Two strictly correlated electrons in a row of two model atoms

On a continuous line, the density ρ is a sum of normalized peaks, with weights 1 for exp(−2|x|) and 1 for exp(−|x − 3|). Pairs at distance d repel with w = 1/d. V is the least mean repulsion of any plan, a joint distribution of the two positions with density ρ.

Bounds on the repulsion are rounded outwards (lower ones down, upper ones up). Gaps come from the printed numbers.

Let N(x) be the mean number to the left of x. For falling, convex w, Seidl's plan is optimal (Colombo, De Pascale and Di Marino): draw t uniformly from (0, 1), and put the electrons where N(x) = t and t + 1. It keeps the count in every interval as steady as whole numbers allow. Here the electrons' territories meet at x = 1.00.

To bound its energy, cut t into K equal slices. Since w is convex, a pair's mean repulsion in a slice is at least w at its mean distance (Jensen), and at most the chord of w there, drawn across all distances that the positions' ranges allow (w at the least, if they are unbounded). For K = 5, with the chords from unrounded positions:
t | ranges of the positions | mean positions | repulsion ≥ | ≤
0 to 0.2 | −∞ to −0.50, 1.00 to 2.12 | −1.04, 1.57 | 0.383 | 0.668
0.2 to 0.4 | −0.50 to −0.14, 2.12 to 2.78 | −0.30, 2.48 | 0.359 | 0.373
0.4 to 0.6 | −0.14 to 0.08, 2.78 to 3.23 | −0.03, 3.00 | 0.330 | 0.335
0.6 to 0.8 | 0.08 to 0.37, 3.23 to 3.92 | 0.21, 3.53 | 0.301 | 0.309
0.8 to 1 | 0.37 to 1.00, 3.92 to ∞ | 0.64, 4.92 | 0.233 | 0.343

Averaging over the slices, with the last upper bound standing for V in gap/V:
K | V ≥ | V ≤ | gap/V | time
1 | 0.312 | no bound | – | <0.01 s
2 | 0.318 | 0.738 | 130% | <0.01 s
5 | 0.3212 | 0.4056 | 26% | 0.01 s
20 | 0.3232 | 0.3324 | 2.8% | 0.04 s
100 | 0.32389 | 0.32482 | 0.29% | 0.2 s
500 | 0.323986 | 0.324103 | 0.036% | 0.7 s

The dual certificate is the Kantorovich potential u, whose slope at x is the leftward force from the other electron when one is at x. With u(−∞) = 0, uncertified and from unrounded positions:
x | ρ | N(x) | the other | u′ | u
−2 | 0.022 | 0.013 | 1.1 | 0.107 | 0.332
−1.5 | 0.055 | 0.030 | 1.2 | 0.141 | 0.393
−1 | 0.14 | 0.077 | 1.4 | 0.168 | 0.472
−0.5 | 0.38 | 0.199 | 2.1 | 0.146 | 0.552
0 | 1.0 | 0.525 | 3.1 | 0.107 | 0.615
0.5 | 0.41 | 0.857 | 4.3 | 0.071 | 0.660
1.5 | 0.16 | 1.087 | −0.9 | −0.169 | 0.613
2 | 0.20 | 1.175 | −0.6 | −0.152 | 0.532
2.5 | 0.31 | 1.300 | −0.3 | −0.129 | 0.462
3 | 0.50 | 1.499 | 0.0 | −0.109 | 0.402
3.5 | 0.30 | 1.696 | 0.2 | −0.092 | 0.352
4 | 0.18 | 1.816 | 0.4 | −0.077 | 0.310
4.5 | 0.11 | 1.888 | 0.6 | −0.065 | 0.275
5 | 0.068 | 1.932 | 0.7 | −0.055 | 0.245
5.5 | 0.041 | 1.959 | 0.8 | −0.046 | 0.220
6 | 0.025 | 1.975 | 0.9 | −0.038 | 0.199
6.5 | 0.015 | 1.985 | 0.9 | −0.032 | 0.181

Moving the peaks, with their shapes fixed (K = 200):
centres | V ≥ | V ≤
0, 1.5 | 0.52691 | 0.52738
0, 2.25 | 0.40760 | 0.40804
0, 4.5 | 0.22322 | 0.22350
0, 6 | 0.16809 | 0.16833